Order of two Bloch levels at Z in a tetragonal lattice with space group P4₂/mnm

A particle in the infinite continuum has H = −∇² + V, with

V = 1.5 C₁ − 0.5 C₂
C₁ = sin x sin y cos z
C₂ = cos 2x cos y cos z + cos x cos 2y cos z

The coordinates are the phases bᵢ·r of the cell's reciprocal basis, so ∇² = ∂x² + ∂y² + 1.5∂z², with energies in units of ħ²b₁²/2m. Reciprocal vectors G = (h, j, l) have integer entries, and |G|² = h² + j² + 1.5l².

At Bloch vector k = (0, 0, 1/2), sector A is even under (x, y, z) → (y, x, z) and (x, y, −z), and odd under (−y, −x, z). Sector B is even under (y, x, z), and odd under (−y, −x, z) and (x, y, −z). Bound their lowest levels, E_A and E_B, and Δ = E_B − E_A.

Bounds are rounded outwards (lower ones down, upper ones up), and each term in a sum's upper bound is rounded up. Percentages, and bounds on Δ for this V, come from the printed numbers.

Term by term V ≥ −(1.5×1 + 0.5×2) = −2.5, and subdividing the cell proves V ≥ v = −1.63.

Sector A has symmetrized waves of kinetic energy 1.375, 2.375, 4.375, …, of which 14 are needed.

function | kinetic energy t | mean square
f₁ = sin x cos(z/2) + sin y cos(z/2) | 1.375 | 1/2
f₂ = sin(x + y) cos(z/2) | 2.375 | 1/4
f₃ = sin x cos(3z/2) + sin y cos(3z/2) | 4.375 | 1/2
f₄ = sin(2x + y) cos(z/2) + sin(x + 2y) cos(z/2) | 5.375 | 1/2
f₅ = sin(2x − y) cos(z/2) − sin(x − 2y) cos(z/2) | 5.375 | 1/2
f₆ = sin(x + y) cos(3z/2) | 5.375 | 1/4
f₇ = sin(2x + 2y) cos(z/2) | 8.375 | 1/4
f₈ = sin(2x + y) cos(3z/2) + sin(x + 2y) cos(3z/2) | 8.375 | 1/2
f₉ = sin(2x − y) cos(3z/2) − sin(x − 2y) cos(3z/2) | 8.375 | 1/2
f₁₀ = sin(3x + y) cos(z/2) + sin(x + 3y) cos(z/2) | 10.375 | 1/2
f₁₁ = sin(3x − y) cos(z/2) − sin(x − 3y) cos(z/2) | 10.375 | 1/2
f₁₂ = sin(2x + 2y) cos(3z/2) | 11.375 | 1/4
f₁₃ = sin(3x + y) cos(3z/2) + sin(x + 3y) cos(3z/2) | 13.375 | 1/2
f₁₄ = sin(3x − y) cos(3z/2) − sin(x − 3y) cos(3z/2) | 13.375 | 1/2

C₁f₁ = (1/4) f₁ + (1/4) f₃ − (1/8) f₄ + (1/8) f₅ − (1/8) f₈ + (1/8) f₉
C₂f₁ = −(1/4) f₂ − (1/4) f₆ + (1/4) f₇ + (1/8) f₁₀ + (1/8) f₁₁ + (1/4) f₁₂ + (1/8) f₁₃ + (1/8) f₁₄
Vf₁ = 0.375 f₁ + 0.125 f₂ + 0.375 f₃ − 0.1875 f₄ + 0.1875 f₅ + 0.125 f₆ − 0.125 f₇ − 0.1875 f₈ + 0.1875 f₉ − 0.0625 f₁₀ − 0.0625 f₁₁ − 0.125 f₁₂ − 0.0625 f₁₃ − 0.0625 f₁₄

So f₁ has energy θ = 1.375 + 0.375 = 1.75, and squared couplings (after normalization) w₂ = 0.125²/2 = 0.0078125, w₃ = 0.375² = 0.140625, w₄ = 0.1875² = 9/256, w₅ = 0.1875² = 9/256, w₆ = 0.125²/2 = 0.0078125, w₇ = 0.125²/2 = 0.0078125, w₈ = 0.1875² = 9/256, w₉ = 0.1875² = 9/256, w₁₀ = 0.0625² = 1/256, w₁₁ = 0.0625² = 1/256, w₁₂ = 0.125²/2 = 0.0078125, w₁₃ = 0.0625² = 1/256 and w₁₄ = 0.0625² = 1/256. Orthogonal to f₁, H ≥ t + v ≥ 2.375 − 1.63 = 0.745. By the Schur complement, any E below 0.745 with Σ w/(t + v − E) ≤ θ − E is a lower bound. At E = 0.73 the sum is 0.0078125/0.015 + 0.140625/2.015 + 0.078125/3.015 + 0.078125/6.015 + 0.0078125/8.015 + 0.0078125/9.015 + 0.0078125/11.015 ≤ 0.521 + 0.070 + 0.026 + 0.013 + 0.001 + 0.001 + 0.001 = 0.633, and θ − E = 1.02, so E_A ≥ 0.73. Temple's inequality gives nothing from f₁, since 0.745, the bound on the sector's second level, doesn't exceed θ. V averages 0 in f₃, so f₁ + u f₃ has energy (1.75 + 0.75 u + 4.375 u²)/(1 + u²), and u = −0.14 gives E_A ≤ 1.70.

Sector B starts at t = 1.375, 2.375, 4.375, …, of which 14 are needed.

function | t | mean square
g₁ = sin x sin(z/2) + sin y sin(z/2) | 1.375 | 1/2
g₂ = sin(x + y) sin(z/2) | 2.375 | 1/4
g₃ = sin x sin(3z/2) + sin y sin(3z/2) | 4.375 | 1/2
g₄ = sin(2x + y) sin(z/2) + sin(x + 2y) sin(z/2) | 5.375 | 1/2
g₅ = sin(2x − y) sin(z/2) − sin(x − 2y) sin(z/2) | 5.375 | 1/2
g₆ = sin(x + y) sin(3z/2) | 5.375 | 1/4
g₇ = sin(2x + 2y) sin(z/2) | 8.375 | 1/4
g₈ = sin(2x + y) sin(3z/2) + sin(x + 2y) sin(3z/2) | 8.375 | 1/2
g₉ = sin(2x − y) sin(3z/2) − sin(x − 2y) sin(3z/2) | 8.375 | 1/2
g₁₀ = sin(3x + y) sin(z/2) + sin(x + 3y) sin(z/2) | 10.375 | 1/2
g₁₁ = sin(3x − y) sin(z/2) − sin(x − 3y) sin(z/2) | 10.375 | 1/2
g₁₂ = sin(2x + 2y) sin(3z/2) | 11.375 | 1/4
g₁₃ = sin(3x + y) sin(3z/2) + sin(x + 3y) sin(3z/2) | 13.375 | 1/2
g₁₄ = sin(3x − y) sin(3z/2) − sin(x − 3y) sin(3z/2) | 13.375 | 1/2

C₁g₁ = −(1/4) g₁ + (1/4) g₃ + (1/8) g₄ − (1/8) g₅ − (1/8) g₈ + (1/8) g₉
C₂g₁ = (1/4) g₂ − (1/4) g₆ − (1/4) g₇ − (1/8) g₁₀ − (1/8) g₁₁ + (1/4) g₁₂ + (1/8) g₁₃ + (1/8) g₁₄
Vg₁ = −0.375 g₁ − 0.125 g₂ + 0.375 g₃ + 0.1875 g₄ − 0.1875 g₅ + 0.125 g₆ + 0.125 g₇ − 0.1875 g₈ + 0.1875 g₉ + 0.0625 g₁₀ + 0.0625 g₁₁ − 0.125 g₁₂ − 0.0625 g₁₃ − 0.0625 g₁₄

Here θ = 1.375 − 0.375 = 1, and w₂ = 0.125²/2 = 0.0078125, w₃ = 0.375² = 0.140625, w₄ = 0.1875² = 9/256, w₅ = 0.1875² = 9/256, w₆ = 0.125²/2 = 0.0078125, w₇ = 0.125²/2 = 0.0078125, w₈ = 0.1875² = 9/256, w₉ = 0.1875² = 9/256, w₁₀ = 0.0625² = 1/256, w₁₁ = 0.0625² = 1/256, w₁₂ = 0.125²/2 = 0.0078125, w₁₃ = 0.0625² = 1/256 and w₁₄ = 0.0625² = 1/256. E must stay below 2.375 − 1.63 = 0.745. At E = 0.7 the sum is 0.0078125/0.045 + 0.140625/2.045 + 0.078125/3.045 + 0.078125/6.045 + 0.0078125/8.045 + 0.0078125/9.045 + 0.0078125/11.045 ≤ 0.174 + 0.069 + 0.026 + 0.013 + 0.001 + 0.001 + 0.001 = 0.285, and θ − E = 0.3, so E_B ≥ 0.7. Temple fails, as 0.745 ≤ θ. V averages 0 in g₃, so g₁ + u g₃ has energy (1 + 0.75 u + 4.375 u²)/(1 + u²), and u = −0.11 gives E_B ≤ 0.96.

So far −1 ≤ Δ ≤ 0.23, which leaves the order open. Now let P project on a sector's n functions of least kinetic energy, listed above or not. Ritz's upper bound ignores the rest. Schur's lower bound keeps the couplings to them, but lowers V to −1.63 among them. Aronszajn's lowers W = V + 1.63 ≥ 0 to WP(PWP)⁻¹PW, and also bounds the second level, which Temple's inequality needs.

sector | n | Ritz (upper) | Schur | Aronszajn | Temple | (upper − best lower)/splitting | time
A | 1 | 1.75 | 0.73 | 0.74 | no bound | 136% | 5 ms
A | 4 | 1.689 | 1.640 | 1.642 | 1.426 | 6.3% | 5 ms
A | 11 | 1.6617 | 1.6584 | 1.6584 | 1.6205 | 0.44% | 9 ms
A | 25 | 1.659049 | 1.658984 | 1.658985 | 1.657558 | 0.0086% | 14 ms
A | 59 | 1.6589924 | 1.6589910 | 1.6589910 | 1.6589391 | 0.00019% | 38 ms
B | 1 | 1.00 | 0.70 | 0.71 | no bound | 39% | 4 ms
B | 4 | 0.953 | 0.902 | 0.905 | 0.803 | 6.5% | 4 ms
B | 11 | 0.9191 | 0.9152 | 0.9153 | 0.8951 | 0.51% | 5 ms
B | 25 | 0.915876 | 0.915815 | 0.915815 | 0.915164 | 0.0082% | 6 ms
B | 59 | 0.9158214 | 0.9158197 | 0.9158197 | 0.9157914 | 0.00023% | 21 ms

Hence −0.7431727 ≤ Δ ≤ −0.7431696, and B is lower. Among all the levels at this k (uncertified), E_A is shared by bands 9 and 10 and E_B is shared by bands 3 and 4.

First-order perturbation theory gives Δ = −0.75. Second order gives 1.75 − 0.0078125/1 − 0.140625/3 − 0.078125/4 − 0.078125/7 − 0.0078125/9 − 0.0078125/10 − 0.0078125/12 ≈ 1.6623 for A, which is provably too high, by about 0.45% of |Δ|. For B it gives 1 − 0.0078125/1 − 0.140625/3 − 0.078125/4 − 0.078125/7 − 0.0078125/9 − 0.0078125/10 − 0.0078125/12 ≈ 0.9123, which is provably too low, by about 0.47% of |Δ|.

With λV in place of V, second order predicts Δ ≈ −0.75 λ.

λ | predicted | certified Δ
−1 | 0.750 | [0.743, 0.744]
0.25 | −0.188 | [−0.188, −0.187]
0.5 | −0.375 | [−0.375, −0.374]
1 | −0.750 | [−0.744, −0.743]
2 | −1.50 | [−1.44, −1.43]
4 | −3.00 | [−2.42, −2.41]